Temple's bound by hand for the lowest Pᵉ level of charges −2, −1, +6 with masses 5, 1, 45

Particles 1, 2 and 3 have charges −2, −1, +6 and masses 5, 1, 45, and move in continuous space. With ħ = 1,
H = p₁²/10 + p₂²/2 + p₃²/90 − 12/r₁ − 6/r₂ + 2/r₁₂,
where r₁ and r₂ are measured from particle 3 and p₃ = −p₁ − p₂.
The Pᵉ sector has L = 1 and even parity. It has no s orbitals, so its continuum starts at E∞ = −81, the 2p energy of the pair (1, 3), whose reduced mass is 4.5. Enclose its lowest level E₁ with a single exponential, relative to the binding energy B = E∞ − E₁.

Bounds are rounded outwards (lower ones down, upper ones up). Gaps and the final percentages come from the printed numbers.

Removing the recoil. Particle 3's kinetic energy and a share of particle 1's attraction form a hydrogenic problem, with no s wave in this sector, so p₃²/90 − 1.2/r₁ ≥ −45 × 1.2²/8. That leaves an atom with a fixed centre:
H ≥ H′ = p₁²/10 + p₂²/2 − 10.8/r₁ − 6/r₂ + 2/r₁₂ − 8.1

The next level. Removing the positive term 2/r₁₂ lowers the first levels to −85.5 (2p2p), −83 (2p3p), −82.125 (2p4p) and −81.72 (2p5p). On 2p2p, 2p3p and 2p4p, r₁₂ has the matrix D ≈ [0.8395, −0.2934, −0.1225; −0.2934, 2.086, −0.6260; −0.1225, −0.6260, 3.835], and by Cauchy–Schwarz 1/r₁₂ is at least the operator that is D⁻¹ on them and 0 elsewhere (Bazley's projection). Adding 2D⁻¹ to their energies gives [−82.9557, 0.4019, 0.1469; 0.4019, −81.9283, 0.1878; 0.1469, 0.1878, −81.5681], with eigenvalues −83.098, −81.929 and −81.425. 2p5p and the higher states stay put, so, rounding down, E₂ ≥ −81.93. With no level in between, (H − E₁)(H + 81.93) ≥ 0, which is Temple's E₁ ≥ ⟨H⟩ − σ²/(−81.93 − ⟨H⟩) for a state with ⟨H⟩ < −81.93 and variance σ².

An uncorrelated function. Take φ = A exp(−27r₁ − 1.8r₂), with wⱼ = xⱼ + iyⱼ, A = w₁z₂ − z₁w₂ and θᵢ the angle at particle i:
Hφ/φ = −82.656 − 2.32/r₂ + 2/r₁₂ − 1.08 cos θ₃.
Here ⟨1/r₂⟩ = 0.9, ⟨1/r₁₂⟩ ≈ 0.896085 and ⟨cos θ₃⟩ = 0, so ⟨H⟩ ≈ −82.656000 − 2.088000 + 1.792170 = −82.95183, which rounds up to −82.9518. Also ⟨1/r₁₂²⟩ ≈ 1.06648, ⟨1/r₂²⟩ = 1.08, ⟨1/(r₂r₁₂)⟩ ≈ 1.06806, ⟨cos² θ₃⟩ = 0.2 and ⟨cos θ₃/r₁₂⟩ ≈ 0.0193763. The covariances of 1/r₂, 1/r₁₂ and cos θ₃ are
[0.27000, 0.26158, 0; 0.26158, 0.26351, 0.019376; 0, 0.019376, 0.20000].
Weighted by the coefficients in Hφ/φ, the diagonal gives 1.45325 + 1.05404 + 0.23328 and the cross terms −2.51117, so σ² ≈ 0.2294. Subtracting 0.2294/1.0218 gives −83.1764 ≤ E₁ ≤ −82.9518.

A correlated function. Take φ = A exp(−27r₁ − 1.8r₂ − 0.15r₁₂):
Hφ/φ = −82.6695 − 2.32/r₂ + 2.36/r₁₂ − 0.81 cos θ₁ − 0.27 cos θ₂ − 1.08 cos θ₃.
Here ⟨1/r₂⟩ ≈ 0.9746, ⟨1/r₁₂⟩ ≈ 0.9704, ⟨cos θ₁⟩ ≈ 0.06633, ⟨cos θ₂⟩ ≈ 0.9949 and ⟨cos θ₃⟩ ≈ 0.005527, so ⟨H⟩ ≈ −82.66950 − 2.26107 + 2.29014 − 0.05373 − 0.26862 − 0.00597 = −82.96875, which rounds up to −82.9687. The covariances of 1/r₂, 1/r₁₂, cos θ₁, cos θ₂ and cos θ₃ are
[0.3162, 0.3055, 0.02263, −0.004414, −2.452e-5; 0.3055, 0.3087, −2.883e-4, −0.004324, 0.02263; 0.02263, −2.883e-4, 0.1994, −3.203e-4, −0.1980; −0.004414, −0.004324, −3.203e-4, 1.698e-4, −3.270e-4; −2.452e-5, 0.02263, −0.1980, −3.270e-4, 0.2001].
Weighted by the coefficients in Hφ/φ, the diagonal gives 1.7019 + 1.7193 + 0.1308 + 0.00001 + 0.2334 and the cross terms −3.7214, so σ² ≈ 0.0640. Subtracting 0.0640/1.0387 gives −83.0304 ≤ E₁ ≤ −82.9687.

For scale, a separate calculation with 111 Hylleraas terms gives −82.9696479 ≤ E₁ ≤ −82.9696448, whose upper end gives B ≈ 1.97. These are several choices of exp(−αr₁ − βr₂ + γr₁₂), some tuned on a coarse grid:
choice | α, β, γ | E₁ ≤ | σ² | E₁ ≥ | gap/B
hydrogenic | 27, 2.9347…, 0 | −82.5003 | 2.98 | −87.73 | 2.7
tuned for ⟨H⟩ at γ = 0 | 27, 2, 0 | −82.9662 | 0.2332 | −83.1913 | 0.11
tuned for Temple at γ = 0 | 27, 1.8, 0 | −82.9518 | 0.2294 | −83.1764 | 0.11
tuned for ⟨H⟩ | 27, 1.8, −0.15 | −82.9687 | 0.0640 | −83.0304 | 0.031
tuned for Temple | 27, 1.8, −0.15 | −82.9687 | 0.0640 | −83.0304 | 0.031
exact cusps | 27, 2.9347…, 5/6 | −82.8473 | 7.73 | −91.28 | 4.3

One more term, ψ = (1 + t f) A exp(−27r₁ − 1.8r₂ − 0.15r₁₂), with t chosen for the lower bound:
f | t | E₁ ≤ | σ² | E₁ ≥ | gap/B
r₁r₂ cos θ₃ | 0.012 | −82.96875 | 0.0620 | −83.0285 | 0.030
r₂² | 0.083 | −82.94466 | 0.0787 | −83.0223 | 0.039
The table leaves out f = r₁₂, r₁₂², (r₁ − r₂)², r₁r₂, r₁, r₂ and (r₁₂ − r₂), each of which removes under 3% of the lower bound's error. For f = r₂², in Lehmann's form, E₁ ≥ −81.93 + ‖(H + 81.93)ψ‖²/⟨ψ|H + 81.93|ψ⟩ ≈ −81.93 − (1.1429 + 4.2163t + 4.9137t²)/(1.0387 + 4.0452t + 3.3840t²), which at t = 0.083 is at least −83.0223.

Measured from −82.9696448, that function's upper bound is 1.3% of B higher and its lower bound 2.7% lower, against 130% without repulsion. Bazley's small matrix itself gives E₁ ≥ −83.10, which is 6.6% lower.